Order of two Bloch levels at k = (0, 1, 0) in a base-centred orthorhombic lattice with space group Aea2

A particle in the infinite continuum has H = −∇² + V, with

V = 1.5 C₁ + 0.6 C₂ + 1.5 C₃
C₁ = cos x cos y cos z
C₂ = sin 2z
C₃ = sin 2x sin y cos z

The coordinates are the phases bᵢ·r of the conventional cell's reciprocal basis, so ∇² = ∂x² + 0.75∂y² + 1.25∂z², with energies in units of ħ²b₁²/2m. Reciprocal vectors G = (h, j, l) have integer entries with j + l even, and |G|² = h² + 0.75j² + 1.25l².

At Bloch vector k = (0, 1, 0), sector A is odd under (x, y, z) → (−x + π, y + π, z) and (x + π, −y + π, z). Sector B is even under (x + π, −y + π, z), and odd under (−x + π, y + π, z). Bound their lowest levels, E_A and E_B, and Δ = E_B − E_A.

Bounds are rounded outwards (lower ones down, upper ones up). Percentages, and bounds on Δ for this V, come from the printed numbers.

Term by term V ≥ −(1.5×1 + 0.6×1 + 1.5×1) = −3.6, and subdividing the cell proves V ≥ v = −2.16.

Sector A has symmetrized waves of kinetic energy 0.75, 1.75, 2.25, …, of which 14 are needed.

function | kinetic energy t | mean square
f₁ = cos y | 0.75 | 1/2
f₂ = sin x sin y | 1.75 | 1/4
f₃ = cos x cos z | 2.25 | 1/4
f₄ = cos x sin z | 2.25 | 1/4
f₅ = cos 2x cos y | 4.75 | 1/4
f₆ = cos x cos 2y cos z | 5.25 | 1/8
f₇ = cos y cos 2z | 5.75 | 1/4
f₈ = cos y sin 2z | 5.75 | 1/4
f₉ = sin x sin y cos 2z | 6.75 | 1/8
f₁₀ = sin 2x sin 2y cos z | 8.25 | 1/8
f₁₁ = sin 3x sin y | 9.75 | 1/4
f₁₂ = cos 2x cos y cos 2z | 9.75 | 1/8
f₁₃ = cos x sin 3z | 12.25 | 1/4
f₁₄ = sin 3x sin y cos 2z | 14.75 | 1/8

C₁f₁ = (1/2) f₃ + (1/2) f₆
C₂f₁ = f₈
C₃f₁ = (1/2) f₁₀
Vf₁ = 0.75 f₃ + 0.75 f₆ + 0.6 f₈ + 0.75 f₁₀
C₁f₃ = (1/4) f₁ + (1/4) f₅ + (1/4) f₇ + (1/4) f₁₂
C₂f₃ = (1/2) f₄ + (1/2) f₁₃
C₃f₃ = (1/4) f₂ + (1/4) f₉ + (1/4) f₁₁ + (1/4) f₁₄
Vf₃ = 0.375 f₁ + 0.375 f₂ + 0.3 f₄ + 0.375 f₅ + 0.375 f₇ + 0.375 f₉ + 0.375 f₁₁ + 0.375 f₁₂ + 0.3 f₁₃ + 0.375 f₁₄

So f₁ has energy θ = 0.75, and squared couplings (after normalization) w₃ = 0.75²/2 = 0.28125, w₆ = 0.75²/4 = 0.140625, w₈ = 0.6²/2 = 0.18 and w₁₀ = 0.75²/4 = 0.140625. Orthogonal to f₁ and f₃, H ≥ t + v ≥ 1.75 − 2.16 = −0.41. So E = −0.48 is a lower bound if the Schur complement of H − E on f₁ and f₃ is nonnegative. Each other function lowers that by at most the product of its couplings over t + v − E, which leaves 1/2 × [[a, b], [b, c]], with
a = 1.23 − 0.140625/3.57 − 0.18/4.07 − 0.140625/6.57 ≥ 1.124
c = 1.365 − 0.0703125/0.07 − 0.045/0.57 − 0.0703125/3.07 − 0.0703125/4.07 − (9/256)/5.07 − (27/256)/8.07 − 0.045/10.57 − (9/256)/13.07 ≥ 0.214
b = 0.375
As a > 0 and ac ≥ b², E_A ≥ −0.48. From above, f₁ + u f₃ has energy (0.75 + 0.75 u + 1.125 u²)/(1 + 0.5 u²), and u = −0.45 gives E_A ≤ 0.59.

Sector B starts at t = 0.75, 1.75, 4.75, …, of which 14 are needed.

function | t | mean square
g₁ = sin y | 0.75 | 1/2
g₂ = sin x cos y | 1.75 | 1/4
g₃ = sin 2x sin z | 5.25 | 1/4
g₄ = sin 2x cos z | 5.25 | 1/4
g₅ = cos x sin 2y cos z | 5.25 | 1/8
g₆ = sin y sin 2z | 5.75 | 1/4
g₇ = sin y cos 2z | 5.75 | 1/4
g₈ = sin x cos y cos 2z | 6.75 | 1/8
g₉ = sin 2x cos 2y cos z | 8.25 | 1/8
g₁₀ = sin 3x cos y | 9.75 | 1/4
g₁₁ = sin 3x cos y cos 2z | 14.75 | 1/8
g₁₂ = sin 2x sin 3z | 15.25 | 1/4
g₁₃ = cos 4x sin y | 16.75 | 1/4
g₁₄ = cos 4x sin y cos 2z | 21.75 | 1/8

C₁g₁ = (1/2) g₅
C₂g₁ = g₆
C₃g₁ = (1/2) g₄ − (1/2) g₉
Vg₁ = 0.75 g₄ + 0.75 g₅ + 0.6 g₆ − 0.75 g₉
C₁g₄ = (1/4) g₂ + (1/4) g₈ + (1/4) g₁₀ + (1/4) g₁₁
C₂g₄ = (1/2) g₃ + (1/2) g₁₂
C₃g₄ = (1/4) g₁ + (1/4) g₇ − (1/4) g₁₃ − (1/4) g₁₄
Vg₄ = 0.375 g₁ + 0.375 g₂ + 0.3 g₃ + 0.375 g₇ + 0.375 g₈ + 0.375 g₁₀ + 0.375 g₁₁ + 0.3 g₁₂ − 0.375 g₁₃ − 0.375 g₁₄

Here θ = 0.75, and w₄ = 0.75²/2 = 0.28125, w₅ = 0.75²/4 = 0.140625, w₆ = 0.6²/2 = 0.18 and w₉ = 0.75²/4 = 0.140625. Keeping g₁ and g₄, with E = −0.44 below 1.75 − 2.16:
a = 1.19 − 0.140625/3.53 − 0.18/4.03 − 0.140625/6.53 ≥ 1.083
c = 2.845 − 0.0703125/0.03 − 0.045/3.53 − 0.0703125/4.03 − (9/256)/5.03 − 0.0703125/8.03 − (9/256)/13.03 − 0.045/13.53 − 0.0703125/15.03 − (9/256)/20.03 ≥ 0.442
b = 0.375
As a > 0 and ac ≥ b², E_B ≥ −0.44. From above, g₁ + u g₄ has energy (0.75 + 0.75 u + 2.625 u²)/(1 + 0.5 u²), and u = −0.16 gives E_B ≤ 0.69.

So far −1.03 ≤ Δ ≤ 1.17, which leaves the order open. Now let P project on a sector's n functions of least kinetic energy, listed above or not. Ritz's upper bound ignores the rest. Schur's lower bound keeps the couplings to them, but lowers V to −2.16 among them. Aronszajn's lowers W = V + 2.16 ≥ 0 to WP(PWP)⁻¹PW, and also bounds the second level, which Temple's inequality needs.

sector | n | Ritz (upper) | Schur | Aronszajn | Temple | (upper − best lower)/splitting | time
A | 1 | 0.75 | −0.42 | −0.42 | no bound | 932% | 4 ms
A | 4 | 0.57 | 0.42 | 0.43 | −0.04 | 112% | 4 ms
A | 9 | 0.499 | 0.464 | 0.466 | 0.288 | 26% | 5 ms
A | 20 | 0.4756 | 0.4723 | 0.4724 | 0.4416 | 2.5% | 5 ms
A | 44 | 0.47296 | 0.47283 | 0.47283 | 0.47071 | 0.10% | 9 ms
A | 99 | 0.47284854 | 0.47284761 | 0.47284762 | 0.47281980 | 0.00073% | 24 ms
B | 1 | 0.75 | −0.42 | −0.42 | no bound | 932% | 4 ms
B | 3 | 0.75 | 0.49 | 0.52 | −0.16 | 183% | 4 ms
B | 7 | 0.654 | 0.566 | 0.572 | 0.311 | 65% | 4 ms
B | 18 | 0.5997 | 0.5982 | 0.5982 | 0.5812 | 1.2% | 5 ms
B | 41 | 0.59864 | 0.59837 | 0.59838 | 0.59424 | 0.21% | 9 ms
B | 91 | 0.59840428 | 0.59840356 | 0.59840357 | 0.59838108 | 0.00057% | 21 ms

Hence 0.12555503 ≤ Δ ≤ 0.12555666, and A is lower. Among all the levels at this k (uncertified), E_A is band 1 and E_B is band 2.

First-order perturbation theory gives Δ = 0, missing the splitting. Second order gives 0.75 − 0.28125/1.5 − 0.140625/4.5 − 0.18/5 − 0.140625/7.5 ≈ 0.4765 for A, which is provably too high, by about 2.9% of |Δ|. For B it gives 0.75 − 0.421875/4.5 − 0.18/5 − 0.140625/7.5 ≈ 0.6015, which is provably too high, by about 2.5% of |Δ|.

With λV in place of V, the two unrounded second-order sums predict Δ ≈ 0.125 λ².

λ | predicted | certified Δ
−1 | 0.125 | [0.125, 0.126]
0.25 | 0.00781 | [0.00783, 0.00784]
0.5 | 0.0313 | [0.0315, 0.0316]
1 | 0.125 | [0.125, 0.126]
2 | 0.500 | [0.419, 0.420]
4 | 2.00 | [0.803, 0.804]